Concavity between exact solutions for a sextic potential in two dimensions

(a) A particle in two dimensions has H = −∇² + V with V = 9r⁶ + 6r⁴ − 17r² (ħ²/2m = 1). E₀ is its lowest energy. Enclose E₀ using nearby potentials whose lowest states are known in closed form.
(b) A particle in two dimensions has H = −∇² + V with V = 9r⁶ + 6r⁴ − 29r² (ħ²/2m = 1). E₀ is its lowest energy with angular momentum ℓ = 2. The rest is as in (a).
(c) A particle in two dimensions has H = −∇² + V with V = 9r⁶ + 6r⁴ − 35r² (ħ²/2m = 1). E₀ is its lowest energy with angular momentum ℓ = 3. The rest is as in (a).

Bounds, including those on roots, are rounded outwards (lower ones down, upper ones up). Gaps and percentages come from the rounded numbers as printed.

(a) The ground state has no node, so work among radial states. Here ∇²ψ = ψ″ + ψ′/r, with weight r.

Let λ be the coefficient of r² in V, here −17. The lowest level E(λ) is a minimum of linear functions, so it is concave. With φ = e^(−3r⁴/4 − r²/2),
  Hφ = [(λ + 11)r² + 2]φ
  H(r²φ) = [(λ + 23)r⁴ + 6r² − 4]φ
  H(r⁴φ) = [(λ + 35)r⁶ + 10r⁴ − 16r²]φ
At λ = −12N − 11, H keeps polynomials of degree N in r², times φ. The N + 1 eigenfunctions so found have at most N nodes, so they are the lowest.

N = 0, λ = −11: E = 2.

N = 1, λ = −23: the matrix [[2, −4], [−12, 6]] has the characteristic polynomial E² − 8E − 36, with lowest root 4 − 2√13, between −3.2112 and −3.2111.

N = 2, λ = −35: the matrix [[2, −4, 0], [−24, 6, −16], [0, −12, 10]] has the characteristic polynomial E³ − 18E² − 196E + 1224, with lowest root between −10.766 and −10.7659.

The chord from N = 0 to 1 lies under the curve, so E₀ ≥ (1/2)(2) + (1/2)(−3.2112) ≥ −0.6056. The chord from N = 2 to 1, continued, lies over it: E₀ ≤ (3/2)(−3.2111) − (1/2)(−10.766) ≤ 0.5664.

A trial state does better. Take ψ = (1 + 4r²)φ with φ = e^(−5r²/2), so that ψ′/φ = 3r − 20r³. Averaging over the normalized φ², ⟨rⁿ⁺²⟩/⟨rⁿ⟩ = (n + 2)/10, so ⟨r²⟩ = 1/5, ⟨r⁴⟩ = 2/25, ⟨r⁶⟩ = 6/125, ⟨r⁸⟩ = 24/625 and ⟨r¹⁰⟩ = 24/625. Then
  norm = ⟨16r⁴ + 8r² + 1⟩ = 32/25 + 8/5 + 1 = 97/25
  kinetic = ⟨400r⁶ − 120r⁴ + 9r²⟩ = 96/5 − 48/5 + 9/5 = 57/5
  potential = ⟨144r¹⁰ + 168r⁸ − 215r⁶ − 130r⁴ − 17r²⟩ = 3456/625 + 4032/625 − 258/25 − 52/5 − 17/5 = −7587/625
and E₀ ≤ (57/5 − 7587/625)/(97/25) = −462/2425 < −0.1905.

So −0.6056 ≤ E₀ ≤ −0.1905, a gap of 7.2% of the zero-point energy (5.74). Numerically (uncertified) E₀ ≈ −0.35909. On the same scale the lower bound misses it by 4.3%, and the upper bounds 0.5664 and −0.1905 by 16% and 2.9%.

(b) Writing ψ = r²e^(2iθ)f(r) makes f a radial function in 6 dimensions, with ∇²f = f″ + 5f′/r and weight r⁵.

Let λ be the coefficient of r² in V, here −29. With φ = e^(−3r⁴/4 − r²/2),
  Hφ = [(λ + 23)r² + 6]φ
  H(r²φ) = [(λ + 35)r⁴ + 10r² − 12]φ
  H(r⁴φ) = [(λ + 47)r⁶ + 14r⁴ − 32r²]φ
At λ = −12N − 23, H keeps polynomials of degree N in r², times φ.

N = 0, λ = −23: E = 6.

N = 1, λ = −35: the matrix [[6, −12], [−12, 10]] has the characteristic polynomial E² − 16E − 84, with lowest root 8 − 2√37, between −4.1656 and −4.1655.

N = 2, λ = −47: the matrix [[6, −12, 0], [−24, 10, −32], [0, −12, 14]] has the characteristic polynomial E³ − 30E² − 388E + 5496, with lowest root between −15.9461 and −15.946.

The chord from N = 0 to 1 lies under the curve, so E₀ ≥ (1/2)(6) + (1/2)(−4.1656) ≥ 0.9172. The chord from N = 2 to 1, continued, lies over it: E₀ ≤ (3/2)(−4.1655) − (1/2)(−15.9461) ≤ 1.7248.

A trial state does better. Take f = φ = r² e^(−3r²), so that f′/φ = 2/r − 6r. Averaging over the normalized φ², ⟨rⁿ⁺²⟩/⟨rⁿ⟩ = (n + 10)/12, so ⟨1/r²⟩ = 3/2, ⟨r²⟩ = 5/6, ⟨r⁴⟩ = 5/6 and ⟨r⁶⟩ = 35/36. Then
  kinetic = ⟨36r² − 24 + 4/r²⟩ = 30 − 24 + 6 = 12
  potential = ⟨9r⁶ + 6r⁴ − 29r²⟩ = 35/4 + 5 − 145/6 = −125/12
and E₀ ≤ 12 − 125/12 = 19/12 < 1.5834.

So 0.9172 ≤ E₀ ≤ 1.5834, a gap of 4.2% of the height above the bottom of the well (15.9). Numerically (uncertified) E₀ ≈ 1.11069. On the same scale the lower bound misses it by 1.2%, and the upper bounds 1.7248 and 1.5834 by 3.9% and 3.0%.

(c) Writing ψ = r³e^(3iθ)f(r) makes f a radial function in 8 dimensions, with ∇²f = f″ + 7f′/r and weight r⁷.

Let λ be the coefficient of r² in V, here −35. With φ = e^(−3r⁴/4 − r²/2),
  Hφ = [(λ + 29)r² + 8]φ
  H(r²φ) = [(λ + 41)r⁴ + 12r² − 16]φ
  H(r⁴φ) = [(λ + 53)r⁶ + 16r⁴ − 40r²]φ
At λ = −12N − 29, H keeps polynomials of degree N in r², times φ.

N = 0, λ = −29: E = 8.

N = 1, λ = −41: the matrix [[8, −16], [−12, 12]] has the characteristic polynomial (E + 4)(E − 24), with lowest root −4.

N = 2, λ = −53: the matrix [[8, −16, 0], [−24, 12, −40], [0, −12, 16]] has the characteristic polynomial E³ − 36E² − 448E + 8448, with lowest root between −17.4442 and −17.4441.

The chord from N = 0 to 1 lies under the curve, so E₀ ≥ (1/2)(8) + (1/2)(−4) ≥ 2. The chord from N = 2 to 1, continued, lies over it: E₀ ≤ (3/2)(−4) − (1/2)(−17.4442) ≤ 2.7221.

A trial state does better. Take f = φ = r³ e^(−7r²/2), so that f′/φ = 3/r − 7r. Averaging over the normalized φ², ⟨rⁿ⁺²⟩/⟨rⁿ⟩ = (n + 14)/14, so ⟨1/r²⟩ = 7/6, ⟨r²⟩ = 1, ⟨r⁴⟩ = 8/7 and ⟨r⁶⟩ = 72/49. Then
  kinetic = ⟨49r² − 42 + 9/r²⟩ = 49 − 42 + 21/2 = 35/2
  potential = ⟨9r⁶ + 6r⁴ − 35r²⟩ = 648/49 + 48/7 − 35 = −731/49
and E₀ ≤ 35/2 − 731/49 = 253/98 < 2.5817.

So 2.0000 ≤ E₀ ≤ 2.5817, a gap of 2.6% of the height above the bottom of the well (22.3). Numerically (uncertified) E₀ ≈ 2.17546. On the same scale the lower bound misses it by 0.79%, and the upper bounds 2.7221 and 2.5817 by 2.5% and 1.8%.